Four particles on a line with contact forces, of masses 4, 4, 1 and 4

In the 1D continuum (ħ = 1), four particles with masses 4, 4, 1 and 4 have
H = p₁²/8 + p₂²/8 + p₃²/2 + p₄²/8 − 2δ(x₁₂) − 2δ(x₁₃) − δ(x₁₄) − 2δ(x₂₃) − δ(x₂₄).
E is the bottom of the spectrum at zero total momentum, with no exchange symmetry imposed. Here xᵢⱼ = xᵢ − xⱼ.

Final and intermediate bounds are rounded outwards (lower ones down, upper ones up). Percentage gaps come from the printed bounds.

1. Pairs. If the momentum k is conjugate to a separation x, the lowest level of ak² − gδ(x) is −g²/(4a). A sum of such terms is at least the sum of their minima, and repulsions can be dropped. If each particle splits its kinetic energy equally among its attractive pairs, they get a = 1/12, 7/24, 5/48, 7/24, 5/48, and E ≥ −(4/(1/12) + 2·4/(7/24) + 2/(5/48))/4 = −828/35 ≥ −23.66.

2. Local energy. The kinks of ψ = exp(−0.4(10|x₁₂| + 4|x₁₃| + 5|x₁₄| + 4|x₂₃| + 5|x₂₄|)) cancel every δ. With the particles in a given order, ψ decays along each gap at a rate that sums the coefficients across it. Let Q = Σ (change of rate at a particle)²/(its mass). With rates in units of 0.4, Hψ/ψ = −0.08Q. Up to symmetry the orders are
1234: rates 19, 18, 10; Q = 19²/4 + 1²/4 + 8² + 10²/4 = 359/2
1243: rates 19, 18, 8; Q = 19²/4 + 1²/4 + 10²/4 + 8² = 359/2
1324: rates 19, 19, 10; Q = 19²/4 + 9²/4 + 10²/4 = 271/2
1342: rates 19, 19, 19; Q = 19²/4 + 19²/4 = 361/2
1423: rates 19, 19, 8; Q = 19²/4 + 11²/4 + 8² = 369/2
3124: rates 8, 19, 10; Q = 8² + 11²/4 + 9²/4 + 10²/4 = 279/2
By Barta's inequality the worst order, 1423, gives E ≥ −0.08·(369/2) = −14.76.

3. The same ψ as a trial state. An order's weight is its relative multiplicity (1 unless marked) over the product of its rates:
Σ weights = 1/3420 + 1/2736 + 1/3610 + 1/6859 + 1/2888 + 1/1520 = 143/68590 ≤ 0.0020849,
Σ weights·Q = (359/2)/3420 + (359/2)/2736 + (271/2)/3610 + (361/2)/6859 + (369/2)/2888 + (279/2)/1520 = 975/2888 ≥ 0.33760,
so E ≤ −0.08·0.33760/0.0020849 ≤ −12.95.

Result: −14.76 ≤ E ≤ −12.95. Relative to the trial state's total binding, 12.95, the gaps are 82.7% (equal shares) and 14.0% (local energy). Orders equivalent to 1423 hold 16.6% of ψ², and those equivalent to 3124, with the largest weight, hold 31.6%.

The same argument bounds each pair of fragments. Their largest Q add up to one of these values, each shown for one split:
234 and 1: 9²/4 + 4² + 5²/4 = 85/2
124 and 3: 15²/4 + 15²/4 = 225/2
123 and 4: 14²/4 + 6²/4 + 8² = 122
34 and 12: 10²/4 + 10²/4 = 50
24 and 13: 5²/4 + 5²/4 + 4²/4 + 4² = 65/2
So the break-up threshold is at least −0.08·122 = −9.76, and the cluster is bound by at least 3.19.

Second case. Four particles with masses 4, 4, 1 and 4 have
H = p₁²/8 + p₂²/8 + p₃²/2 + p₄²/8 − 3δ(x₁₂) − δ(x₁₃) − δ(x₂₃) − 2δ(x₃₄).

1. Pairs. If each particle splits its kinetic energy equally among its attractive pairs, they get a = 1/8, 11/48, 11/48, 7/24, and E ≥ −(9/(1/8) + 2/(11/48) + 4/(7/24))/4 = −1818/77 ≥ −23.62.

2. Local energy. The kinks of ψ = exp(−0.4(15|x₁₂| + 2|x₁₃| + 2|x₂₃| + 4|x₃₄|)) cancel every δ. With rates in units of 0.4, Hψ/ψ = −0.08Q. Up to symmetry the orders are
1234: rates 17, 4, 4; Q = 17²/4 + 13²/4 + 4²/4 = 237/2
1243: rates 17, 4, 8; Q = 17²/4 + 13²/4 + 4²/4 + 8² = 365/2
1324: rates 17, 21, 4; Q = 17²/4 + 4² + 17²/4 + 4²/4 = 329/2
1342: rates 17, 21, 17; Q = 17²/4 + 4² + 4²/4 + 17²/4 = 329/2
1423: rates 17, 21, 8; Q = 17²/4 + 4²/4 + 13²/4 + 8² = 365/2
3124: rates 8, 21, 4; Q = 8² + 13²/4 + 17²/4 + 4²/4 = 365/2
By Barta's inequality a worst order, 1243, gives E ≥ −0.08·(365/2) = −14.6.

3. The same ψ as a trial state.
Σ weights = 1/272 + 1/544 + 1/1428 + 1/6069 + 1/2856 + 1/672 = 19/2312 ≤ 0.0082180,
Σ weights·Q = (237/2)/272 + (365/2)/544 + (329/2)/1428 + (329/2)/6069 + (365/2)/2856 + (365/2)/672 = 5775/4624 ≥ 1.2489,
so E ≤ −0.08·1.2489/0.0082180 ≤ −12.15.

Result: −14.6 ≤ E ≤ −12.15. Relative to the trial state's total binding, 12.15, the gaps are 94.4% (equal shares) and 20.2% (local energy). Orders equivalent to 1243 hold 22.4% of ψ², and those equivalent to 1234, with the largest weight, hold 44.7%.

The same argument bounds each pair of fragments. Their largest Q add up to one of these values, each shown for one split:
234 and 1: 2²/4 + 4²/4 + 6² = 41
124 and 3: 15²/4 + 15²/4 = 225/2
123 and 4: 17²/4 + 17²/4 = 289/2
34 and 12: 4² + 4²/4 + 15²/4 + 15²/4 = 265/2
24 and 13: 2²/4 + 2² = 5
So the break-up threshold is at least −0.08·(289/2) = −11.56, and the cluster is bound by at least 0.59.